Ground-state bootstrap of a loop of three Josephson junctions

Superconducting islands 1 and 2 and the ground, 0, are joined by the junctions 1–0 (area 0.5), 1–2 (area 2, flux phase π/2) and 2–0. A junction of the default area, 1, has capacitance C and Josephson energy 0.5, in units of e²/2C. A further capacitance 0.5C joins each of 1–0 and 2–0. H = 4nᵀc⁻¹n + V, where c is the capacitance matrix in units of C, nⱼ = −i ∂/∂φⱼ counts Cooper pairs, with no cut-off, and
  V = −0.25 cos φ₁ − 0.5 cos φ₂ + sin(φ₁ − φ₂).
Bound the ground energy E₀ on both sides.

Bounds, including derived ones, are rounded outwards (lower ones down, upper ones up). Gaps and growth factors come from the printed numbers, and keep two significant digits.

Here c = [3, −2; −2, 3.5], so the charging energy is (28n₁² + 32n₁n₂ + 24n₂²)/13. For an angle θ, write i[H, θ] = 2κm with [θ, m] = i, and V′ = i[m, V]. The stationarity of m sin tθ is the recursion 2κt⟨m cos tθ m⟩ = ⟨V′ sin tθ⟩ − ½κt³⟨cos tθ⟩. For instance, at t = 1:
  θ = φ₁: κ = 28/13, m = (7n₁ + 4n₂)/7, V′ = (7 sin φ₁ + 8 sin φ₂ + 12 cos(φ₁ − φ₂))/28
    ⟨m cos θ m⟩ = (91 − 784⟨cos φ₁⟩ + 156⟨sin φ₂⟩ − 91⟨cos 2φ₁⟩ − 104⟨cos(φ₁ + φ₂)⟩ + 104⟨cos(φ₁ − φ₂)⟩ + 156⟨sin(2φ₁ − φ₂)⟩)/3136
  θ = φ₁ − φ₂: κ = 20/13, m = 0.6n₁ − 0.4n₂, V′ = 0.15 sin φ₁ − 0.2 sin φ₂ + cos(φ₁ − φ₂)
    ⟨m cos θ m⟩ = (52⟨cos φ₁⟩ + 39⟨cos φ₂⟩ − 400⟨cos(φ₁ − φ₂)⟩ − 39⟨cos(2φ₁ − φ₂)⟩ − 52⟨cos(φ₁ − 2φ₂)⟩ + 260⟨sin(2φ₁ − 2φ₂)⟩)/1600
  θ = φ₂: κ = 24/13, m = (2n₁ + 3n₂)/3, V′ = (sin φ₁ + 3 sin φ₂ − 2 cos(φ₁ − φ₂))/6
    ⟨m cos θ m⟩ = (39 − 26⟨sin φ₁⟩ − 144⟨cos φ₂⟩ − 13⟨cos(φ₁ + φ₂)⟩ + 13⟨cos(φ₁ − φ₂)⟩ − 39⟨cos 2φ₂⟩ + 26⟨sin(φ₁ − 2φ₂)⟩)/576

For a real periodic F, H is the local energy ε = (H exp F)/exp F plus a positive form in the operators ∂ⱼ − ∂ⱼF. Take
  F = 0.1 cos φ₁ + 0.2 cos φ₂ − 0.4 sin(φ₁ − φ₂)
  ∂₁F = −0.1 sin φ₁ − 0.4 cos(φ₁ − φ₂)
  ∂₂F = −0.2 sin φ₂ + 0.4 cos(φ₁ − φ₂)
  ε = (−222 − 45 cos φ₁ + 64 sin φ₁ − 170 cos φ₂ − 48 sin φ₂ + 14 cos 2φ₁ + 32 cos(φ₁ + φ₂) − 32 cos(φ₁ − φ₂) + 500 sin(φ₁ − φ₂) + 48 cos 2φ₂ − 48 sin(2φ₁ − φ₂) − 64 sin(φ₁ − 2φ₂) − 160 cos(2φ₁ − 2φ₂))/1300
A sum of squares proves ε ≥ −0.62, so E₀ ≥ −0.62. With more harmonics,
  F = 0.1 cos φ₁ − 0.02 sin φ₁ + 0.21 cos φ₂ − 0.52 sin(φ₁ − φ₂) + 0.01 sin(φ₁ − 2φ₂) + 0.03 cos(2φ₁ − 2φ₂)
  ε = (−17089 − 2250 cos φ₁ + 1652 sin φ₁ − 7196 cos φ₂ − 3120 sin φ₂ + 672 cos 2φ₁ − 280 sin 2φ₁ + 1680 cos(φ₁ + φ₂) − 336 sin(φ₁ + φ₂) − 1680 cos(φ₁ − φ₂) + 9880 sin(φ₁ − φ₂) + 2642 cos 2φ₂ − 20 sin 2φ₂ − 1128 cos(2φ₁ − φ₂) − 3120 sin(2φ₁ − φ₂) − 360 cos(φ₁ − 2φ₂) − 1440 sin(φ₁ − 2φ₂) − 1524 cos(2φ₁ − 2φ₂) − 20 sin(2φ₁ − 2φ₂) + 336 sin(φ₁ − 3φ₂) + 360 cos(3φ₁ − 2φ₂) − 72 sin(3φ₁ − 2φ₂) + 1232 cos(2φ₁ − 3φ₂) − 3120 sin(3φ₁ − 3φ₂) − 15 cos(2φ₁ − 4φ₂) + 84 sin(3φ₁ − 4φ₂) + 180 cos(4φ₁ − 4φ₂))/65000
Now ε ≥ −0.54, so E₀ ≥ −0.54.

At level L, an operator O combines products of up to L of V's exponentials, and of up to L − 1 with one nⱼ. Every state has ⟨O†O⟩ ≥ 0, and the ground state is stationary and has ⟨O†[H, O]⟩ ≥ 0 too. The least and greatest ⟨H⟩ that they allow bound E₀, by exactly checked semidefinite duals. The gap is from the lower bound to the best trial energy, relative to the energy gained from V, −E₀ ≈ 0.364.

L | operators | lower, from ⟨O†O⟩ alone | lower | upper | gap | seconds
1 | 9 | −0.521 | −0.429 | none | 0.18 | 0.05
2 | 33 | −0.3739 | −0.36439 | 0.179 | 4.7×10⁻⁴ | 0.8

Trial states give E₀ ≤ −0.102 (a product state) and E₀ ≤ −0.36422 (all |nⱼ| ≤ 15). The bootstrap's upper bound can't pass about −0.096, the ground energy with n shifted by (0.5, 0), whose commutators are the same. With constraints left out at level 2:

restriction | lower | distance from the best trial energy grows by
no exponential multiplies an nⱼ | −0.375 | ×63
⟨O†[H, O]⟩ ≥ 0 only at level 1, stationarity kept | −0.3727 | ×50
no new operator uses φ₁ | −0.3662 | ×12
no new operator uses φ₁ − φ₂ | −0.392 | ×160
no new operator uses φ₂ | −0.3710 | ×40

The constraints bound other means too. The last two columns are uncertified.

mean of | certified at level 2, with ⟨H⟩ ≤ the trial energy | an optimum of ⟨O†O⟩ ≥ 0 at level 1 | product state
cos φ₁ | [0.1222, 0.1253] | 0.17 | 0.14
sin(φ₁ − φ₂) | [−0.508, −0.496] | −0.58 | −0.054
cos φ₂ | [0.2596, 0.2679] | 0.38 | 0.31
n₁² | [0.1468, 0.1543] | 0.14 | 0.021
n₁n₂ | [−0.1437, −0.1365] | −0.12 | 0 within 10⁻⁴
cos(φ₁ − φ₂) | [0.0387, 0.0407] | 0.071 | 0.035
n₂² | [0.1701, 0.1776] | 0.16 | 0.054

With a flux phase of 0 on junction 1–2 instead, level 2 and a trial state put E₀ in [−0.40284, −0.40258], lower by at least 0.0381. With a flux phase of π on junction 1–2 instead, level 2 and a trial state put E₀ in [−0.32346, −0.32334], higher by at least 0.0407. Second-order perturbation theory gives −0.4072, which is provably too low.